Is there a bond in the 3dσ state of LiHe⁴⁺?

An electron in ℝ³ has H = −½Δ − 3/r_A − 2/r_B in atomic units, with A and B fixed R apart. In ξ = (r_A+r_B)/R and η = (r_B−r_A)/R, the level that becomes 3d in the united atom, 3dσ, has axial angular momentum m = 0, no node in ξ and 2 nodes in η. With its energy E(R), does W = E + 6/R have a well, or dip under its limit at infinite R?

Bounds are rounded outwards (lower ones down, upper ones up), with distances after "good to" rounded up. The percentage and the limit on t come from the printed numbers, and are rounded down.

1sσ, 2pσ and 3dσ never cross, so at large R they end at −9/2 (n = 1 on A), −2 (n = 1 on B) and −9/8 (n = 2 on A), 3dσ with parabolic numbers n₁ = 0, n₂ = 1. There W ≈ −9/8 + 4/R − 2/R² − 4/(3R³) (uncertified), which repels at long range through the charges 2 and 2 of the fragments.

With E = −2p²/R², 2r_Ar_B(H−E) is the sum of X = −∂(ξ²−1)∂ + p²(ξ²−1) − 5Rξ on ξ > 1 and Y = −∂(1−η²)∂ + p²(1−η²) − Rη on |η| < 1. X's lowest eigenvalue α and Y's third β grow with p and cancel at the level, so 3dσ lies above a trial energy exactly when α + β > 0 there. On Laguerre and Legendre series, X and Y are diagonal plus a sum of squares. Dropping the squares beyond a cut gives exact floors under α and β, and zeroing the coefficients beyond it gives ceilings. At R = 3.7, cuts at N Laguerre and L Legendre terms give:
N | L | W ≥ | W ≤ | above −9/8?
2 | 4 | −0.497 | −0.112 | yes
2 | 6 | −0.256 | −0.209 | yes
2 | 8 | −0.214 | −0.212 | yes

By the virial theorem the product RE falls as R grows, with slope −⟨−½Δ⟩. So a floor under E at R keeps W ≥ −9/8 inwards as far as (RE + 6)/(−9/8). From R = 40:
E(40) ≥ −1.177, so RW ≥ 40×(−1.177) + 6 = −41.08, good to 36.6.
E(36.6) ≥ −1.19, so RW ≥ 36.6×(−1.19) + 6 = −37.554, good to 33.4.
E(33.4) ≥ −1.19, so RW ≥ 33.4×(−1.19) + 6 = −33.746, good to 30.
E(30) ≥ −1.2, so RW ≥ 30×(−1.2) + 6 = −30, good to 26.7.
E(26.7) ≥ −1.21, so RW ≥ 26.7×(−1.21) + 6 = −26.307, good to 23.4.
E(23.4) ≥ −1.22, so RW ≥ 23.4×(−1.22) + 6 = −22.548, good to 20.1.
E(20.1) ≥ −1.23, so RW ≥ 20.1×(−1.23) + 6 = −18.723, good to 16.7.
E(16.7) ≥ −1.26, so RW ≥ 16.7×(−1.26) + 6 = −15.042, good to 13.4.
E(13.4) ≥ −1.29, so RW ≥ 13.4×(−1.29) + 6 = −11.286, good to 10.1.
E(10.1) ≥ −1.35, so RW ≥ 10.1×(−1.35) + 6 = −7.635, good to 6.8.
E(6.8) ≥ −1.48, so RW ≥ 6.8×(−1.48) + 6 = −4.064, good to 3.7.
E(3.7) ≥ −1.84, so RW ≥ 3.7×(−1.84) + 6 = −0.808, good to 0.8.
E(0.8) ≥ −1.48, so RW ≥ 0.8×(−1.48) + 6 = 4.816, which isn't negative.
These 13 steps (60 ms) prove W ≥ −9/8 for all R ≤ 40. They exclude neither a well above −9/8 nor one beyond 40. The 4/R alone would allow steps of 4/(9/8) ≈ 3.56; the first is 3.4, and the shortest but the last 2.9.

At R = 3.7, E ≤ −1.8340 lies at least 0.709 under −9/8, which is at least 43.7% of the repulsion 6/3.7. Multiplying both charges by t and dividing R by t multiplies E by t² and the repulsion by t³, so 3dσ would dip under its limit for t < 0.437.